A stack of three layers of electrons

Fermions with the Coulomb interaction fill parallel planes, each with density 1/(πr_s²) and a neutralizing background in that plane, with no tunnelling. In Hartree units, we bound the ground-state energy per particle, ε, for d = 20, 40 and 80.

Layer | Height z | Charge | r_s | Flavours | Principal masses
1 | 0 | −1 | 50 | 2 | 1
2 | d | −1 | 50 | 2 | 1, 4
3 | 2d | −1 | 60 | 2 | 1, 2

Bounds on ε are rounded outwards (lower ones down, upper ones up). Gaps and the trial's gain come from the printed numbers.

A layer with ν flavours has kinetic energy at least t = 1/(ν m r_s²), and its Fermi sea has the exchange energy −8/(3π√ν r_s), with m the masses' geometric mean and exchange reduced by the ellipse. From above, each layer is independently a sea, a polarized sea or a crystal (a polarized determinant of Gaussians on a triangular lattice). Let x be its share of the particles.

Layer | Share x | t | Exchange | Best state | Kinetic | Potential
1 | 36/97 | 0.000200 | −0.0120 | crystal | 0.00131 | −0.02082
2 | 36/97 | 0.000100 | −0.0117 | crystal | 0.00113 | −0.02119
3 | 25/97 | 0.0000982 | −0.00993 | crystal | 0.000939 | −0.01766
So Σxt = 0.00014 and ε ≤ −0.0189.

From below (Onsager, Lieb–Narnhofer), smear each charge of layer i, and its background, over a ball of radius Rᵢ, and let zᵢⱼ be the layers' distances. By Newton's theorem that can only lower repulsion. The smeared energy is positive, once the self-energies 3x/(5R) are added. A sheet's potential is −2πn|z|, so unsmearing the backgrounds costs xᵢ⟨|zᵢⱼ + h − h′| − zᵢⱼ⟩/r_s,j² for each ordered pair of layers, h and h′ being heights in their balls. Within a layer that's 18xR/(35r_s²). For hollow shells 3/5 and 18/35 become 1/2 and 2/3.

d = 20 | 1 | 2 | 3
R | 39 | 37 | 41
R/r_s | 0.78 | 0.74 | 0.68
self-energy | 0.00571 | 0.00602 | 0.00377
own background | 0.00298 | 0.00282 | 0.00151
The overlap 1–2 (39 + 37 > 20) costs 0.00165, 2–3 (37 + 41 > 20) costs 0.00123 and 1–3 (39 + 41 > 40) costs 0.00021. So ε ≥ 0.00014 − 0.01550 − 0.00731 − 0.00309, which certifies −0.0258.

d = 40 | 1 | 2 | 3
R | 46 | 42 | 51
R/r_s | 0.92 | 0.84 | 0.85
self-energy | 0.00484 | 0.00530 | 0.00303
own background | 0.00351 | 0.00321 | 0.00188
The overlap 1–2 (46 + 42 > 40) costs 0.00050 and 2–3 (42 + 51 > 40) costs 0.00046. The remaining overlap 1–3 costs less than 0.00001. So ε ≥ 0.00014 − 0.01317 − 0.00860 − 0.00097, which certifies −0.0226.

d = 80 | 1 | 2 | 3
R | 53 | 52 | 62
R/r_s | 1.1 | 1.0 | 1.0
self-energy | 0.00420 | 0.00428 | 0.00249
own background | 0.00405 | 0.00397 | 0.00228
The overlap 2–3 (52 + 62 > 80) costs 0.00003 and 1–2 (53 + 52 > 80) costs 0.00001. So ε ≥ 0.00014 − 0.01097 − 0.01030 − 0.00004, which certifies −0.0212.

ε ≥ | d = 20 | d = 40 | d = 80
equal shells | −0.0271 (R = 31) | −0.0237 (R = 36) | −0.0221 (R = 44)
unequal shells | −0.0270 | −0.0236 | −0.0220
unequal balls | −0.0258 | −0.0226 | −0.0212
best gap/0.0190, the trial's gain over Σxt | 36% | 19% | 12%